²⁵Mg in the p1/2–s1/2–d5/2 shell model with a Gaussian force

²⁵Mg is modelled as six protons and seven neutrons outside an inert ¹²C core, in the finite basis of the orbits 0p1/2, 1s1/2 and 0d5/2 at ε = 0, 3.1 and 3.9 MeV. They interact only through the force v exp(−r₁₂²/b²), for oscillator orbitals of length b, with v = −36, −24, 0 and 0 MeV in triplet-even, singlet-even, triplet-odd and singlet-odd states. Bound the ground-state energy E, the lowest of 3,147 levels.

After allowing for any numerical error, bounds are rounded outwards (lower ones down, upper ones up). Gaps come from the printed numbers.

Diagonal elements of the interaction V, in MeV:
p1/2–p1/2, J = 0, 1: −1.37, −3.08
p1/2–s1/2, J = 0, 1: −3.46, −2.31 (T = 0) and 0, −0.77 (T = 1)
p1/2–d5/2, J = 2, 3: −3.03, −2.57 (T = 0) and −0.07, −1.20 (T = 1)
s1/2–s1/2, J = 0, 1: −1.95, −2.93
s1/2–d5/2, J = 2, 3: −1.11, −2.78 (T = 0) and −1.11, 0 (T = 1)
d5/2–d5/2, J = 0…5: −1.98, −1.74, −0.71, −1.44, −0.38, −2.82
Between J = 0 pairs in p1/2, s1/2, d5/2, V ≈ [−1.37, −0.31, −1.28; −0.31, −1.95, −0.64; −1.28, −0.64, −1.98].

Average over all determinants of protons (p1/2)² (s1/2)² (d5/2)², neutrons (p1/2)² (s1/2)² (d5/2)³. Pair counts times means of the unrounded V, isospin 0 then 1, are 3·(−3.0792) + 3·(−1.3685) for p1/2–p1/2, 4·(−2.5981) + 12·(−0.5774) for p1/2–s1/2, 5·(−2.7585) + 15·(−0.7270) for p1/2–d5/2, 3·(−2.9295) + 3·(−1.9530) for s1/2–s1/2, 5·(−2.0849) + 15·(−0.4633) for s1/2–d5/2 and 3.5·(−2.2068) + 6.5·(−0.5953) for d5/2–d5/2. With Σε = 31.9, this centroid gives E ≤ −67.07.

H is the sum over 78 pairs of V + (ε₁ + ε₂)/12, whose lowest eigenvalues, with their (J, T), are at least −3.719 (1⁺, 0), −3.206 (0⁻, 0), −2.942 (0⁺, 1) and −2.720 (3⁺, 0). So E ≥ 78·(−3.719) ≥ −290.09. By Sasaki's bound one pair state holds at most (13 − 1)/2 = 6 pairs, so filling the multiplets gives E ≥ 18·(−3.719) + 6·(−3.206) + 18·(−2.942) + 36·(−2.720) ≥ −237.06.

Minimizing ⟨H⟩ over two-body density matrices that obey necessary conditions gives a lower bound. Coupled to good angular momentum, the matrix has 30 entries, with ⟨T²⟩ ≥ 3/4. D, Q and G require ⟨O†O⟩ ≥ 0 for O = aa, a†a† and a†a, and T1 and T2 require ⟨O†O + OO†⟩ ≥ 0 for a†a†a† and a†a†a, in blocks labelled by the rank, parity and isospin of O. Where a row's optimum clearly violates a block not yet imposed, one is named.
conditions | blocks, largest size | E ≥ | gap | violated eigenvalue | time
D | 16, 3 | −248.08 | 3221% | G(1⁻, 0): −7.0 | 20 ms
DQ | 32, 3 | −102.75 | 555% | G(1⁺, 0): −1.6 | 40 ms
DG | 36, 3 | −78.78 | 115% | Q(3⁺, 0): −0.14 | 40 ms
DQG | 52, 3 | −77.21 | 86% | T2(5/2⁺, 1/2): −0.15 | 60 ms
+T1 | 75, 8 | −76.20 | 68% | T2(3/2⁺, 1/2): −0.095 | 0.1 s
+T2 | 102, 24 | −74.48 | 36% | – | 0.3 s
From above, Hartree–Fock (0.2 s) gives −71.22 and diagonalization in the better parity sector (1,568 states, 0.2 s) gives −72.52. So −74.48 ≤ E ≤ −72.52 MeV, with the lower bound from the +T2 row, whose own certificate isn't printed. Gaps to that upper bound are shares of 5.45 MeV, the trial state's gain below the centroid.

In the trial state, the DQG certificate's squares make up its gap of 4.69 MeV (G 76%, Q 24%). Of its 20 G blocks, these matter most. Listed, from unrounded values, are the lowest eigenvalue at the DQ optimum, the MeV lost if the block is dropped, its squares' value in the trial state, and the main transitions in its leading square.
block | eigenvalue | loss | value | transitions
(1⁺, 0) | −1.55 | 1.8 | 0.25 | 93% d5/2→d5/2, 6% p1/2→p1/2
(3⁺, 0) | −1.29 | 1.8 | 0.88 | 49% d5/2→d5/2, 38% d5/2→s1/2, 13% s1/2→d5/2
(1⁺, 1) | −0.38 | 1.6 | 1.33 | 45% s1/2→s1/2, 38% d5/2→d5/2, 17% p1/2→p1/2
(3⁺, 1) | −0.45 | 0.50 | 0.71 | 51% d5/2→s1/2, 31% d5/2→d5/2, 18% s1/2→d5/2
(3⁻, 0) | −0.71 | 0.31 | 0.27 | 94% d5/2→p1/2, 6% p1/2→d5/2
(1⁻, 0) | −0.56 | 0.022 | 0.03 | 92% s1/2→p1/2, 8% p1/2→s1/2

The orbits' occupations (uncertified), and the number of pairs in the fullest J = 0 isotriplet, with I the total spin:
optimum | p1/2 | s1/2 | d5/2 | pairs | ⟨I²⟩
DQ | 3.64 | 2.31 | 7.05 | 14.19 | −134.2
DQG | 3.92 | 2.99 | 6.09 | 3.64 | 0.0
+T1 | 3.88 | 3.45 | 5.66 | 3.52 | 0.0
+T2 | 3.94 | 3.49 | 5.57 | 3.07 | 0.4
Hartree–Fock | 4.00 | 3.54 | 5.46 | 3.00 | 15.3
diagonalization | 3.97 | 3.44 | 5.59 | 2.98 | 3.8
The +T2 optimum is still no state, as an odd number of nucleons has ⟨I²⟩ ≥ 3/4.

With ⟨H⟩ ≤ −72.52 added, the last rung proves that the lowest state has, on average, 3.45 to 4.00 nucleons in p1/2, 1.79 to 4.00 in s1/2 and 5.01 to 7.27 in d5/2.